From density inequalities to an energy bound: Cm³⁺

The curium ion Cm³⁺ has 93 electrons and a fixed nucleus, with H = Σᵢ(−½∇ᵢ² − 96/rᵢ) + W (continuum, nonrelativistic, atomic units), where W sums 1/rᵢⱼ over 4278 pairs. A state with density ρ has kinetic energy T ≥ K∫ρ^(5/3) with K = 2.235 (Lieb–Thirring, with Frank, Hundertmark, Jex and Nam's constant), and ⟨W⟩ ≥ D(ρ) − C∫ρ^(4/3) with C = 1.68 (Lieb–Oxford), where D is the Hartree energy. Use them to bound Cm³⁺'s lowest energy E.

Bounds are rounded outwards (lower ones down, upper ones up). Gaps and percentages come from the printed numbers.

The Hartree–Fock determinant [Rn] 5f⁷ ⁸S° gives E ≤ −28391. It has T = 28392 against K∫ρ^(5/3) = 21140, and a repulsion 462 below its Hartree energy against the allowance C∫ρ^(4/3) = 1013 (ρ spherically averaged). So Lieb–Thirring gives away 7252, or 26% of T, and Lieb–Oxford 551.

Without W, Lieb–Thirring gives E ≥ −1.471 × 96² × 93^(1/3) ≥ −61421, where the exact shells give −96²(2/2 + 8/8 + 18/18 + 32/32 + 33/50) ≥ −42947. To keep W, use D(ρ) ≥ ∫Vρ − D(σ), which drops D(ρ − σ) ≥ 0. Here σ is a sum of Gaussians of charges q and radii a, with the potential V = Σq erf(r/a)/r. Then E ≥ 93μ − D(σ) + ∫min[Kρ^(5/3) − Cρ^(4/3) − (96/r − V + μ)ρ], minimized over ρ at each point. With (q, a) = (2.6, 0.011), (13.8, 0.052), (35.9, 0.17), (39.1, 0.54) and μ = −2.9, E ≥ −43013. That is still 66 below the bare shells.

Instead, apply Lieb–Thirring only to a share ε of T, just to tame the concave term, and keep the rest exact. As f(ρ) = εKρ^(5/3) − Cρ^(4/3) ≥ −C²ρ/(4εK), that costs about εT + 93C²/(4εK) = 28392ε + 29.4/ε, which suggests ε ≈ 0.032. The full bound is best at ε = 0.031, which leaves 93 electrons in h = −0.4845∇² − 96/r + V − C²/(0.124K), a shift of about 10.2. Then (q, a) = (1.2, 0.0088), (5.3, 0.035), (15.9, 0.097), (37.6, 0.27), (31.4, 0.88) gives D(σ) ≤ 11014.00 (the unrounded sum of self-energies near 65.3, 320, 1040, 2089, 447 and cross terms near 199, 221, 188, 48.3, 922, 826, 213, 2351, 636, 1447) and, per electron, the lower bounds 1s² −4138.89, 2s² −727.93, 2p⁶ −704.47, 3s² −192.50, 3p⁶ −181.13, 3d¹⁰ −160.01, 4s² −56.96, 4p⁶ −51.73, 4d¹⁰ −42.03, 4f¹⁴ −28.60, 5s² −21.07, 5p⁶ −19.00, 5d¹⁰ −15.38, 6s² −12.39, 6p⁶ −11.90, 5f⁷ −11.32, so E ≥ −18762.70 − 11014.00 ≥ −29777.

A better line under f is a tangent to its convex envelope g, taken at the local value of σ: f(ρ) ≥ g(σ) + g′(σ)(ρ − σ). For ε = 0.047, g = f above ρ = (C/(2εK))³ = 511, where the determinant has about 24 electrons. Now h = −0.4765∇² − 96/r + V + g′(σ), with (q, a) = (0.19, 0.0048), (1.2, 0.011), (5.6, 0.038), (15.9, 0.1), (37.4, 0.27), (31.2, 0.87). The tables give its terms at a few radii (adding V's parts as rounded), and then its filled levels beside the unscreened ones.

r | σ | V | g′(σ)
0.01 | 95200 | 19 + 96 + 163 + 179 + 156 + 40 = 653 | 263
0.03 | 12900 | 6 + 40 + 137 + 174 + 156 + 40 = 553 | 43.8
0.1 | 1370 | 2 + 12 + 56 + 134 + 149 + 40 = 393 | −3.28
0.3 | 107 | 0.6 + 4.0 + 18.7 + 53.0 + 110.2 + 38.9 = 225.4 | −6.72
1 | 2.27 | 0.2 + 1.2 + 5.6 + 15.9 + 37.4 + 28.0 = 88.3 | −6.72
3 | under 0.001 | 0.06 + 0.40 + 1.87 + 5.30 + 12.47 + 10.40 = 30.50 | −6.72

subshell | electrons | −96²/(1.906n²) | determinant's orbital energy | level ≥
1s | 2 | −4835 | −4060 | −3981.47
2s | 2 | −1209 | −718 | −706.09
2p | 6 | −1209 | −695 | −685.66
3s | 2 | −537 | −187 | −186.21
3p | 6 | −537 | −176 | −176.00
3d | 10 | −537 | −155 | −156.62
4s | 2 | −302 | −50.5 | −52.70
4p | 6 | −302 | −45.1 | −47.81
4d | 10 | −302 | −35.1 | −38.54
4f | 14 | −302 | −21.1 | −25.53
5s | 2 | −193 | −12.4 | −17.29
5p | 6 | −193 | −10.2 | −15.33
5d | 10 | −193 | −6.17 | −11.82
6s | 2 | −134 | −2.64 | −8.85
6p | 6 | −134 | −1.92 | −8.39
5f | 7 | −193 | −1.80 | −7.82

With D(σ) ≤ 11119.45 (the unrounded sum of self-energies near 3.00, 52.2, 329, 1009, 2067, 446 and cross terms near 21.4, 31.3, 34.0, 29.7, 7.69, 192, 214, 187, 48.6, 939, 867, 226, 2330, 639, 1445) and ∫[σg′(σ) − g(σ)] ≤ 391.25, E ≥ −17986.32 − 11119.45 − 391.25 ≥ −29498. Other shares, with σ refitted, give:

ε | constant shift: E ≥ | tangent: E ≥ | gain
0.01 | −31154 | −31147 | 7
0.02 | −29974 | −29904 | 70
0.09 | −31025 | −29693 | 1332
0.2 | −35067 | −30543 | 4524

Evaluating each step in the determinant splits the gap (uncertified):

step | constant, ε = 0.031 | tangent, ε = 0.047
Lieb–Oxford | 551 | 551
Lieb–Thirring on εT | 225 | 341
replacing f by a line | 589 | 199
D(ρ − σ) | 3 | 4
the rest (orbital relaxation, mesh and rounding) | 18 | 12

The pointwise, constant and tangent bounds miss the determinant by 52%, 4.9% and 3.9% of its energy. In the last, Lieb–Oxford causes 50% of the gap. The bound −29498 closes 92% of the bare shells' gap. Onsager's smearing, which needs no share of T, gives the best bound, E ≥ −28840. The pointwise, constant and tangent bounds took 0.7, 1 and 8 seconds, but the constant one started from the σ of Onsager's bound, which took 6.